Anticommuting sets for the Majorana–Hubbard model on an infinite decorated chain of three sites per cell

The γᵢ are Hermitian, with γᵢγⱼ + γⱼγᵢ = 2δᵢⱼ, and both fermion parities are allowed. A string is a Hermitian product such as iγ₁γ₂, and squares to 1. H is the sum of h over all shifts of the site numbers by multiples of 3. Enclose the ground-state energy per cell, e₀, for
  (a) h = iγ₁γ₂ + iγ₁γ₃ − iγ₁γ₄ + γ₁γ₂γ₄γ₆
  (b) h = 3iγ₁γ₂ + 3iγ₁γ₃ − iγ₁γ₄ + 2γ₁γ₂γ₄γ₆ + 2γ₁γ₃γ₄γ₅ + 2γ₁γ₄γ₇γ₉ + 2γ₁γ₄γ₇γ₁₀

Bounds are rounded outwards (lower ones down, upper ones up). Percentages come from the rounded numbers as printed.

(a) Giving each term its own lowest eigenvalue, e₀ ≥ −4. After averaging the state over shifts, a string and its shifts have the same mean. These terms anticommute:
  iγ₁γ₂ with iγ₁γ₃, iγ₁γ₄
  iγ₁γ₃ with iγ₁γ₄, γ₁γ₂γ₄γ₆
  iγ₁γ₄ with iγ₄γ₅, iγ₄γ₆, iγ₄γ₇, γ₄γ₅γ₇γ₉
  γ₁γ₂γ₄γ₆ with iγ₄γ₅, iγ₄γ₇, γ₄γ₅γ₇γ₉
A sum Σ aP of mutually anticommuting strings squares to Σ a², so it is at least −√(Σ a²). Splitting the terms into such groups,
  −iγ₁γ₄ + iγ₄γ₆ + γ₄γ₅γ₇γ₉ ≥ −√(1 + 1 + 1) = −√3
  iγ₁γ₂ ≥ −1
and e₀ ≥ −1 − √3 ≥ −2.7321.

Putting a = ⟨P⟩ gives Σ⟨P⟩² ≤ 1 on any such set. These inequalities can be added with weights, even where the sets overlap. The weighted sets
  7 × {iγ₁γ₄, iγ₄γ₅, iγ₄γ₆, iγ₄γ₇}
  3 × {γ₁γ₂γ₄γ₆, γ₄γ₅γ₇γ₉}
add up to 7⟨iγ₁γ₂⟩² + 7⟨iγ₁γ₃⟩² + 14⟨iγ₁γ₄⟩² + 6⟨γ₁γ₂γ₄γ₆⟩² ≤ 10. By Cauchy–Schwarz, with each squared coupling divided by its coefficient in that sum,
  ⟨h⟩² ≤ 10·(1/7 + 1/7 + 1/14 + 1/6) = 110/21,
so e₀ ≥ −2.2887.

For an upper bound, start from the uniform mixture with iγ₁γ₂ = −1, repeated every three sites. With c = cos θ and s = sin θ, U = exp(iθG/2) has U†PU = cP + i·sPG if P anticommutes with G. Apply U, with all its repeats, in turn for
  G = iγ₂γ₃, c₁ = 21/29, s₁ = 20/29
  G = iγ₂γ₄, c₂ = 24/25, s₂ = −7/25
Only products of the fixed strings have nonzero means in the starting state, so ⟨iγ₁γ₂⟩ = −c₁c₂² = −12096/18125, ⟨iγ₁γ₃⟩ = −s₁c₂ = −96/145, ⟨iγ₁γ₄⟩ = −c₁c₂s₂ = 3528/18125, ⟨γ₁γ₂γ₄γ₆⟩ = −c₁s₁c₂ = −2016/4205. This gives ⟨h⟩ = −12096/18125 − 96/145 − 3528/18125 − 2016/4205 ≤ −2.0035.

Hence −2.2887 ≤ e₀ ≤ −2.0035, a gap of 14% of the trial energy's depth below the spectrum's mean (at 0). A ring of 18 sites gives −2.146 (uncertified).

(b) Term by term, e₀ ≥ −15. These terms anticommute:
  iγ₁γ₂ with iγ₁γ₃, iγ₁γ₄, γ₁γ₃γ₄γ₅, γ₁γ₄γ₇γ₉, γ₁γ₄γ₇γ₁₀
  iγ₁γ₃ with iγ₁γ₄, γ₁γ₂γ₄γ₆, γ₁γ₄γ₇γ₉, γ₁γ₄γ₇γ₁₀
  iγ₁γ₄ with iγ₄γ₅, iγ₄γ₆, iγ₄γ₇, γ₄γ₅γ₇γ₉, γ₄γ₆γ₇γ₈, γ₄γ₇γ₁₀γ₁₂, γ₄γ₇γ₁₀γ₁₃
  γ₁γ₂γ₄γ₆ with iγ₄γ₅, iγ₄γ₇, γ₄γ₅γ₇γ₉, γ₄γ₇γ₁₀γ₁₂, γ₄γ₇γ₁₀γ₁₃
  γ₁γ₃γ₄γ₅ with iγ₄γ₆, iγ₄γ₇, γ₄γ₆γ₇γ₈, γ₄γ₇γ₁₀γ₁₂, γ₄γ₇γ₁₀γ₁₃
  γ₁γ₄γ₇γ₉ with γ₁γ₄γ₇γ₁₀, iγ₄γ₅, iγ₄γ₆, γ₄γ₅γ₇γ₉, iγ₇γ₈, iγ₇γ₁₀, γ₇γ₈γ₁₀γ₁₂, γ₇γ₁₀γ₁₃γ₁₅, γ₇γ₁₀γ₁₃γ₁₆
  γ₁γ₄γ₇γ₁₀ with iγ₄γ₅, iγ₄γ₆, γ₄γ₇γ₁₀γ₁₂, γ₄γ₇γ₁₀γ₁₃, iγ₇γ₈, iγ₇γ₉, iγ₁₀γ₁₁, iγ₁₀γ₁₂, iγ₁₀γ₁₃, γ₁₀γ₁₁γ₁₃γ₁₅, γ₁₀γ₁₂γ₁₃γ₁₄, γ₁₀γ₁₃γ₁₆γ₁₈, γ₁₀γ₁₃γ₁₆γ₁₉
Grouping the terms,
  2γ₁γ₃γ₄γ₅ + 3iγ₄γ₆ − iγ₄γ₇ ≥ −√(4 + 9 + 1) = −√14
  3iγ₇γ₈ + 2γ₁γ₄γ₇γ₉ + 2γ₄γ₅γ₇γ₉ + 2γ₇γ₁₀γ₁₃γ₁₆ ≥ −√(9 + 4 + 4 + 4) = −√21
and e₀ ≥ −√14 − √21 ≥ −8.3243.

The weighted sets
  1 × {γ₁γ₄γ₇γ₉, γ₄γ₅γ₇γ₉, iγ₇γ₈, iγ₇γ₁₀}
  2 × {iγ₁γ₄, iγ₄γ₅, iγ₄γ₆, γ₄γ₇γ₁₀γ₁₂, γ₄γ₇γ₁₀γ₁₃}
  3 × {γ₁γ₃γ₄γ₅, iγ₄γ₆, γ₄γ₇γ₁₀γ₁₂, γ₄γ₇γ₁₀γ₁₃}
  2 × {γ₁γ₄γ₇γ₉, γ₄γ₅γ₇γ₉, iγ₇γ₈, γ₇γ₁₀γ₁₃γ₁₅, γ₇γ₁₀γ₁₃γ₁₆}
add up to 5⟨iγ₁γ₂⟩² + 5⟨iγ₁γ₃⟩² + 3⟨iγ₁γ₄⟩² + 3⟨γ₁γ₂γ₄γ₆⟩² + 3⟨γ₁γ₃γ₄γ₅⟩² + 10⟨γ₁γ₄γ₇γ₉⟩² + 7⟨γ₁γ₄γ₇γ₁₀⟩² ≤ 8. By Cauchy–Schwarz,
  ⟨h⟩² ≤ 8·(9/5 + 9/5 + 1/3 + 4/3 + 4/3 + 4/10 + 4/7) = 424/7,
so e₀ ≥ −7.7828.

For an upper bound, start from the uniform mixture with iγ₁γ₂ = −1, repeated every three sites. Apply U, with all its repeats, for
  G = iγ₂γ₃, c₁ = 21/29, s₁ = 20/29
Then ⟨iγ₁γ₂⟩ = −c₁ = −21/29, ⟨iγ₁γ₃⟩ = −s₁ = −20/29, ⟨iγ₁γ₄⟩ = ⟨γ₁γ₄γ₇γ₉⟩ = ⟨γ₁γ₄γ₇γ₁₀⟩ = 0, ⟨γ₁γ₂γ₄γ₆⟩ = ⟨γ₁γ₃γ₄γ₅⟩ = −c₁s₁ = −420/841. This gives ⟨h⟩ = 3·(−21/29) + 3·(−20/29) + 2·(−420/841) + 2·(−420/841) = −5247/841 ≤ −6.2390.

Hence −7.7828 ≤ e₀ ≤ −6.2390, a gap of 25% of the trial energy's depth below the spectrum's mean (at 0). A ring of 18 sites gives −6.641.